Densest packings on the stretched triangular lattice that avoid given separations

The infinite stretched triangular lattice consists of the integer points (x, y) with x + y even, with metric R² = x² + 5y². Each site has an occupation n = 0 or 1. Pairs fall into symmetry classes, and no two particles may form a pair of an excluded class.

class | R² | example | pairs per site
1 | 4 | (0,0) to (2,0) | 1
3 | 14 | (0,0) to (3,1) | 2
5 | 20 | (0,0) to (0,2) | 1
8 | 36 | (0,0) to (4,2) | 2
8′ | 36 | (0,0) to (6,0) | 1

Bound the greatest density θ of this hard-core gas, over all configurations, when the excluded classes are {3, 5}, {1, 3, 5}, {1, 3, 5, 8} or {1, 3, 5, 8, 8′}.

An inequality that holds in every state of a small cluster can be averaged over all the cluster's symmetry images. That makes it a linear constraint on θ = ⟨n⟩ and on each class's P = ⟨nᵢnⱼ⟩ in any configuration, periodic or not. Below, a, b, c, … are the values on a cluster's sites, in order, and brackets give the classes of their pairs.

Excluding {3, 5}.
On the pair a (0,0), b (3,1) [excluded], ⟨(1−a)(1−b)⟩ = 1 − 2θ ≥ 0. Hence θ ≤ 1/2.
On the triangle a (0,0), b (3,1), c (0,2) [all pairs excluded], only one particle fits, so 1 − 3θ ≥ 0. Hence θ ≤ 1/3.
With particles only where y ≡ 0 mod 3 (3-site cell), θ = 1/3 is attained.

Excluding {1, 3, 5}. The bound θ ≤ 1/3 still holds.
With particles only where x − y ≡ 0 mod 3 (3-site cell), θ = 1/3 is attained.

Excluding {1, 3, 5, 8}.
On a (1,−1), b (0,0), c (4,0), d (1,1) [ac, ad, cd excluded; ab, bd in a further class 2, with R² = 6; bc in a further class 4, with R² = 16], the integer N = a−b+c+d has ⟨N⟩ = 2θ and ⟨N²⟩ = 4θ − 4P₂ − 2P₄, so N(N−1) ≥ 0 gives θ − 2P₂ − P₄ ≥ 0. On a (0,0), b (4,0), c (1,1), d (3,1), e (0,2), f (4,2) [ad, ae, af, bc, be, bf, cd, cf, de excluded; ac, bd, ce, df in 2; ab, ef in 4], N = a+b+c+d+e+f has ⟨N⟩ = 6θ and ⟨N²⟩ = 6θ + 8P₂ + 4P₄, so (N−1)(N−2) ≥ 0 gives 1 − 6θ + 4P₂ + 2P₄ ≥ 0. Adding these two with weights 2 and 1 cancels P₂ and P₄ and leaves 1 − 4θ ≥ 0. Hence θ ≤ 1/4.
With particles only at (0,0), with periods (4,0), (2,2) (4-site cell), θ = 1/4 is attained.

Excluding {1, 3, 5, 8, 8′}. The bound θ ≤ 1/4 still holds.
With the same packing, θ = 1/4 is attained.

excluded classes | sites in the largest cluster that the bound uses | upper bound | packing's density | gap relative to that density
{3, 5} | 3 | 1/3 | 1/3 | 0
{1, 3, 5} | 3 | 1/3 | 1/3 | 0
{1, 3, 5, 8} | 6 | 1/4 | 1/4 | 0
{1, 3, 5, 8, 8′} | 6 | 1/4 | 1/4 | 0